Confining the equilibrium size of ¹A₁′ in two electrons on six charges 1/2 (centred pentagon)

Two electrons move in the continuum around fixed point charges: X(2), X(3), X(4), X(5) and X(6) go round a regular pentagon, at a distance R from X(1) at its centre. In atomic units Ĥ = h₁ + h₂ + 1/r₁₂ + C/R, with h = −∇²/2 − (1/2)/r_X(1) − (1/2)/r_X(2) − (1/2)/r_X(3) − (1/2)/r_X(4) − (1/2)/r_X(5) − (1/2)/r_X(6). Here C/R is the centres' exact repulsion, so C is 5·(1/4)/1 + 5·(1/4)/1.176 + 5·(1/4)/1.902 ≈ 2.970. The point group is D5h, with X(1) at (0, 0, 0)R and X(2) at (1.00, 0, 0)R and the others placed by symmetry. E(R) is the lowest level in ¹A₁′ (totally symmetric). Where is its minimum, with the shape held fixed?

Bounds are rounded outwards (lower ones down, upper ones up), C is rounded down in the bound for small R, and each chord's constant term comes from its rounded slope. Gaps and percentages come from the printed numbers, and the gaps are rounded up.

At each size, h is replaced by certified lower bounds on its levels, and 1/r₁₂ by the smaller (Q r₁₂ Q)⁻¹ on a set Q of orbital pairs. That is Bazley's lower bound on E, and it also gives a ρ below the next level. A normalized ψ of K correlated Gaussians gives the upper bound λ, with residual r = (Ĥ − λ)ψ. For a shift c that makes Ĥ + c positive, (Ĥ − E)(Ĥ − ρ)/(Ĥ + c) ≥ 0. This weighted form of Temple's inequality puts E within the gap μ(ρ + c)/(ρ − λ) of λ, for a certified μ ≥ ⟨r|(Ĥ + c)⁻¹|r⟩, rounded up far enough to cover the rounding of λ. An uncertified scan with a small basis locates the well and guides the choice of sizes. At R = 2.12, where ρ = −0.189 and c = 1.749:

K | λ | weighted gap
8 | −0.5580 | 0.00301·1.56/0.3690 ≤ 0.0128
16 | −0.55900 | 0.000583·1.56/0.37000 ≤ 0.00246
32 | −0.559198 | 7.69×10⁻⁵·1.56/0.370198 ≤ 0.000325
64 | −0.5592234 | 6.94×10⁻⁶·1.56/0.3702234 ≤ 0.0000293
128 | −0.55922563 | 7.50×10⁻⁷·1.56/0.37022563 ≤ 0.00000317

The well's lowest upper bound is U = −0.55922563, at R = 2.12. Other sizes, each with its own c, can do with fewer Gaussians where they lie well above that:

R | Bazley | ρ | K | λ | weighted gap | best lower bound L | seconds
1.2 | −0.4203 | 0.356 | 8 | −0.3982 | 0.00329·2.981/0.7542 ≤ 0.0131 | −0.4113 | 11
1.92 | −0.5665 | −0.144 | 32 | −0.555781 | 7.74×10⁻⁵·1.679/0.411781 ≤ 0.000316 | −0.556097 | 19
2.08 | −0.5685 | −0.180 | 128 | −0.55911055 | 7.25×10⁻⁷·1.582/0.37911055 ≤ 0.00000303 | −0.55911358 | 130
2.11 | −0.5683 | −0.188 | 128 | −0.55921952 | 8.04×10⁻⁷·1.575/0.37121952 ≤ 0.00000342 | −0.55922294 | 130
2.12 | −0.5684 | −0.189 | 128 | −0.55922563 | 7.50×10⁻⁷·1.56/0.37022563 ≤ 0.00000317 | −0.55922880 | 120
2.128 | −0.5682 | −0.191 | 128 | −0.55922004 | 7.51×10⁻⁷·1.564/0.36822004 ≤ 0.00000319 | −0.55922323 | 130
2.16 | −0.5679 | −0.197 | 128 | −0.55910837 | 6.81×10⁻⁷·1.538/0.36210837 ≤ 0.00000290 | −0.55911127 | 140
2.35 | −0.5645 | −0.154 | 32 | −0.555959 | 7.91×10⁻⁵·1.512/0.401959 ≤ 0.000298 | −0.556257 | 19
3.5 | −0.5065 | −0.262 | 8 | −0.5008 | 0.00307·1.14/0.2388 ≤ 0.0147 | −0.5065 | 10
7.5 | −0.3522 | −0.307 | 8 | −0.3490 | 0.00313·1.047/0.0420 ≤ 0.0781 | −0.3522 | 10
16 | −0.2773 | −0.270 | 8 | −0.2673 | no bound | −0.2773 | 17
35 | −0.2619 | −0.263 | 8 | −0.2573 | no bound | −0.2619 | 17

Scaling lengths by R turns R²Ĥ into a kinetic energy plus R times a fixed potential, so R²E is concave and lies above its chords. Between sizes a and b, R²(E − U) is therefore at least its own chord less |U|(R − a)(b − R). Give each size with L > U the reach w = R√((L − U)/|U|), rounded down. By Cauchy–Schwarz, E stays above U between two sizes whose reaches add up to more than the step between them:

R | L − U | w | w + next w, against the step
1.2 | 0.14792563 | 0.617 | 0.76 > 0.72
1.92 | 0.00312863 | 0.143 | 0.1724 > 0.16
2.08 | 0.00011205 | 0.0294 | 0.03402 > 0.03
2.11 | 0.00000269 | 0.00462 | —
2.12 | −0.00000317 | no reach | —
2.128 | 0.00000240 | 0.0044 | 0.0352 > 0.032
2.16 | 0.00011436 | 0.0308 | 0.2018 > 0.19
2.35 | 0.00296863 | 0.171 | 1.241 > 1.15
3.5 | 0.05272563 | 1.07 | 5.63 > 4
7.5 | 0.20702563 | 4.56 | 15.86 > 8.5
16 | 0.28192563 | 11.3 | 36.8 > 19
35 | 0.29732563 | 25.5 | —

For small R, uniting the centres and dropping the electrons' repulsion (1s², charge 3) gives E ≥ −9 + 2.9704/R, which is at least 0.90 up to R = 0.3. Its reach there is 0.484, and 1.101 > 0.9 joins it to R = 1.2. For large R, the lowest level of h is above −0.1965 at R = 35 and never falls on stretching (Lieb and Simon), so from there on E ≥ −0.3930 > U. Over all R, then, E is lowest between R = 2.11 and 2.128 (±0.42%). The chords there, rounded down to R²E ≥ 2.50707321 − 2.36814676R and 2.51619832 − 2.37245106R, keep E above −0.5592297 and −0.5592290, so that minimum is in [−0.5592297, −0.55922563]. The minimum is between 0.30922563 and 0.3092297 below separated centres with one 1s electron on a charge 1/2 and one 1s electron on another charge 1/2 (−1/8 − 1/8 = −0.25), a depth known to ±0.00066%. Other ways of breaking up, or of changing shape, may lie lower. Bazley's bounds alone first exceed U at R = 1.2 and 3.5, going outwards.